Whole electrons as constraints: bromoborane (H₂BBr) as the B–Br bond stretches, (8e, 8o)

The model geometry is planar C2v, with these bond lengths in Å: B–Br 1.89; each B–H 1.20. Angle: H1–B–H2 124°. From there B–Br is set to r = 1.89, 3.8, 4.7 and 6 Å, the pieces moving rigidly. At each point H is the Coulomb Hamiltonian of 8 electrons in the 8 active orbitals of a ¹A₁ CASSCF/cc-pVDZ solution, with 17 inner orbitals (9 a₁, 1 a₂, 3 b₁, 4 b₂) kept full. This finite model is defined by its integrals in double precision, and its lower bounds say nothing about the continuum.

The active orbitals are rotated to diagonalize their Löwdin population on one side of the bond, A (B, H1 and H2), assigned to A if that exceeds ½, and made natural within each side. At 6 Å, A has orbitals 1, 2, 3, 4 and 5 of these (C2v labels), where outer means beyond the valence shells:
1 (a₁): σ(B–H); H 1s 49%, B 2s 45%
2 (b₂): σ(B–H); B 2p 50%, H 1s 49%
3 (a₁): on B; B 2p 76%, B 2s 21%
4 (a₁): σ*(B–H); H 1s 48%, B 2s 33%
5 (b₂): σ*(B–H); H 1s 50%, B 2p 47%
6 (b₁): Br 4pπ
7 (a₁): Br 4p
8 (b₁): outer Br d

E(r) is H's lowest singlet eigenvalue, in millihartree (mEh) from −2598.312 hartree, and the stretching energy is E(6 Å) − E(1.89 Å). Do the density-matrix lower bounds share out fractions of an electron, and what does it buy to forbid that?

Energy bounds are rounded outwards (lower ones down, upper ones up). The gaps and percentages that follow come from the printed numbers.

⟨H⟩ is linear in the one- and two-electron density matrices (the moments), so its minimum under conditions that every state obeys is a lower bound, here certified in interval arithmetic. The minimizing moments are called the optimum. With annihilators a, occupations n = a†a and their total N, ⟨B†B⟩ ≥ 0 for any linear combination B of monomials aa (D), a†a† (Q) or a†a (G). For aaa (T1) or a†aa (T2), the three-electron terms cancel in ⟨B†B + BB†⟩ ≥ 0. The moments are spin-invariant, and obey the sum rules ⟨X(N − 8)⟩ = ⟨XS_z⟩ = 0 for X = 1 or a†a.

A count K, meaning a sum of occupations with integer coefficients, has integer eigenvalues, so ⟨(K − j)(K − j − 1)⟩ ≥ 0 for every whole j. This cut is linear in the moments. It says that if ⟨K⟩ has the fractional part f, then K's variance is at least f(1 − f), where G only asks for 0.

Full CI gives a numerically exact trial state Ψ, and a stretching energy of 162.993 mEh. Each lower bound below is followed by its gap to the trial energy, as a share of that. N_A counts the active electrons on A, and is listed by its mean and variance (rounded and uncertified). A ! marks a variance that no state could have.
r | E ≤ | N_A in Ψ | E ≥ by DQG | its N_A | E ≥ by DQG+T1+T2 | its N_A
1.89 Å | −0.070 | 5.163, 0.567 | −7.35 (4.5%) | 5.168, 0.557 | −0.192 (0.075%) | 5.164, 0.566
3.8 Å | 153.380 | 4.941, 0.071 | 145.03 (5.1%) | 4.917, 0.076 | 153.243 (0.084%) | 4.941, 0.071
4.7 Å | 161.897 | 4.996, 0.006 | 154.03 (4.8%) | 4.970, 0.009 ! | 161.808 (0.055%) | 4.996, 0.006
6 Å | 162.923 | 5.000, 0.000 | 155.10 (4.8%) | 4.975, 0.002 ! | 162.852 (0.044%) | 5.000, 0.000
So at 6 Å, DQG shares the charge between the sides as no state or mixture of states could. (A's number of orbitals is 5 at 6 Å but 6 at 1.89 Å, which shifts N_A between rows by itself.)

At 6 Å, Ψ has the leading weights |22100210⟩ 0.979, |11111210⟩ 0.0062, |20102210⟩ 0.0032, |20120210⟩ 0.0025 (digits are occupations), and the mean occupations 1.99, 1.98, 1.00, 0.02, 0.02, 2.00, 1.00, 0.00. The DQG optimum has 1.98, 1.97, 0.98, 0.02, 0.02, 1.88, 1.14, 0.01. A search over coefficients 0 and ±1 now adds, at first one at a time, cuts that are violated by over 0.001 (n with no arrow counts both spins). Each line describes the optimum under the cuts above it, only the first few are shown, and a sum marked ≈ was taken before rounding. From DQG, each line's cut is the best of up to six tried, except an opening one for N_A.

From DQG, where E ≥ 155.10:
K = N_A = n₁ + n₂ + n₃ + n₄ + n₅ has the mean 1.979 + 1.971 + 0.981 + 0.022 + 0.021 ≈ 4.975 and, from its terms' variances and covariances, the variance 0.037 + 0.046 + 0.019 + 0.042 + 0.035 + 2(0.022 − 0.004 − 0.033 − 0.022 − 0.003 − 0.030 − 0.034 − 0.002 − 0.004 + 0.021) ≈ 0.002, below 0.975×0.025 = 0.024 (in Ψ, 5.000 and 0.000). Imposing ⟨(K − 4)(K − 5)⟩ ≥ 0 gives E ≥ 156.78, with 21% of the gap closed.
K = n₆↓ + n₇↓ + n₈↓ − n₃↑ − n₅↑ has the mean 0.9898 and the variance 0.0059, below 0.9898×0.0102 = 0.0101 (in Ψ, 0.9916 and 0.0094). Imposing ⟨K(K − 1)⟩ ≥ 0 gives E ≥ 156.91, with 23% of the gap closed so far.
K = n₁↑ + n₂↑ + n₄↑ + n₅↑ − n₆↑ − n₇↓ − n₈↑ has the mean 0.4985 and the variance 0.2463, below 0.4985×0.5015 = 0.2500 (in Ψ, 0.4998 and 0.2500). Imposing ⟨K(K − 1)⟩ ≥ 0 gives E ≥ 156.94, with 24% of the gap closed so far.
K = n₇↑ + n₈↓ − n₈↑ has the mean 0.5043 and the variance 0.2485, below 0.5043×0.4957 = 0.2500 (in Ψ, 0.5000 and 0.2500). Imposing ⟨K(K − 1)⟩ ≥ 0 gives E ≥ 157.04, with 25% of the gap closed so far.

At 3.8 Å, the orbitals are 1 [σ(B–H), a₁], 2 [σ(B–H), b₂], 3 [on B, a₁], 4 [σ*(B–H), a₁], 5 [σ*(B–H), b₂], 6 [Br 4pπ, b₁], 7 [Br 4p, a₁] and 8 [outer Br d, b₁], with the first 5 on A. Ψ has the leading weights |22100210⟩ 0.906, |22000220⟩ 0.064, |22200200⟩ 0.0077, |11111210⟩ 0.0059, and the mean occupations 1.98, 1.98, 0.94, 0.02, 0.02, 2.00, 1.06, 0.00. The DQG optimum has 1.98, 1.97, 0.92, 0.02, 0.02, 1.98, 1.10, 0.01.

From DQG, where E ≥ 145.03:
K = n₁↓ + n₂↓ + n₃↓ + n₄↓ + n₅↓ + n₇↓ − n₆↑ − n₇↑ − n₈↓ has the mean 1.4657 and the variance 0.2417, below 0.4657×0.5343 = 0.2488 (in Ψ, 1.4706 and 0.2496). Imposing ⟨(K − 1)(K − 2)⟩ ≥ 0 gives E ≥ 145.60, with 6.8% of the gap closed.
K = n₆↑ + n₇↑ + n₈↑ has the mean 1.5367 and the variance 0.2456, below 0.5367×0.4633 = 0.2487 (in Ψ, 1.5293 and 0.2491). Imposing ⟨(K − 1)(K − 2)⟩ ≥ 0 gives E ≥ 145.88, with 10% of the gap closed so far.
K = n₃↑ + n₅↑ + n₇↑ has the mean 1.0151 and the variance 0.0116, below 0.0151×0.9849 = 0.0149 (in Ψ, 1.0092 and 0.0102). Imposing ⟨(K − 1)(K − 2)⟩ ≥ 0 gives E ≥ 145.91, with 11% of the gap closed so far.
K = n₆↑ + n₇↓ + n₈↑ has the mean 1.5342 and the variance 0.2469, below 0.5342×0.4658 = 0.2488 (in Ψ, 1.5293 and 0.2492). Imposing ⟨(K − 1)(K − 2)⟩ ≥ 0 gives E ≥ 146.13, with 13% of the gap closed so far.

The lower bounds after up to 30 such cuts each (at most 12 a round), with the share of each gap that the cut for N_A alone closes, and that all of them close (– if the search found none violated by over 0.001 at the start, or there was no gap):
r | DQG and cuts | N_A alone | all cuts | DQG+T1+T2 and cuts | N_A alone | all cuts
1.89 Å | −7.17 (4.4%) | – | 2.5% | −0.192 (0.075%) | – | –
3.8 Å | 146.15 (4.4%) | – | 13% | 153.243 (0.084%) | – | –
4.7 Å | 155.71 (3.8%) | 14% (E ≥ 155.11) | 21% | 161.808 (0.055%) | – | –
6 Å | 157.11 (3.6%) | 21% (E ≥ 156.78) | 26% | 162.852 (0.044%) | – | –

At 6 Å, DQG with cuts (9.0 s, the whole search included) is still looser than DQG+T1+T2 without (2.8 s). In this orbital space the stretching energy is at least 155.10 − (−0.070) = 155.17 mEh by DQG, and at least 162.852 − (−0.070) = 162.922 by DQG+T1+T2.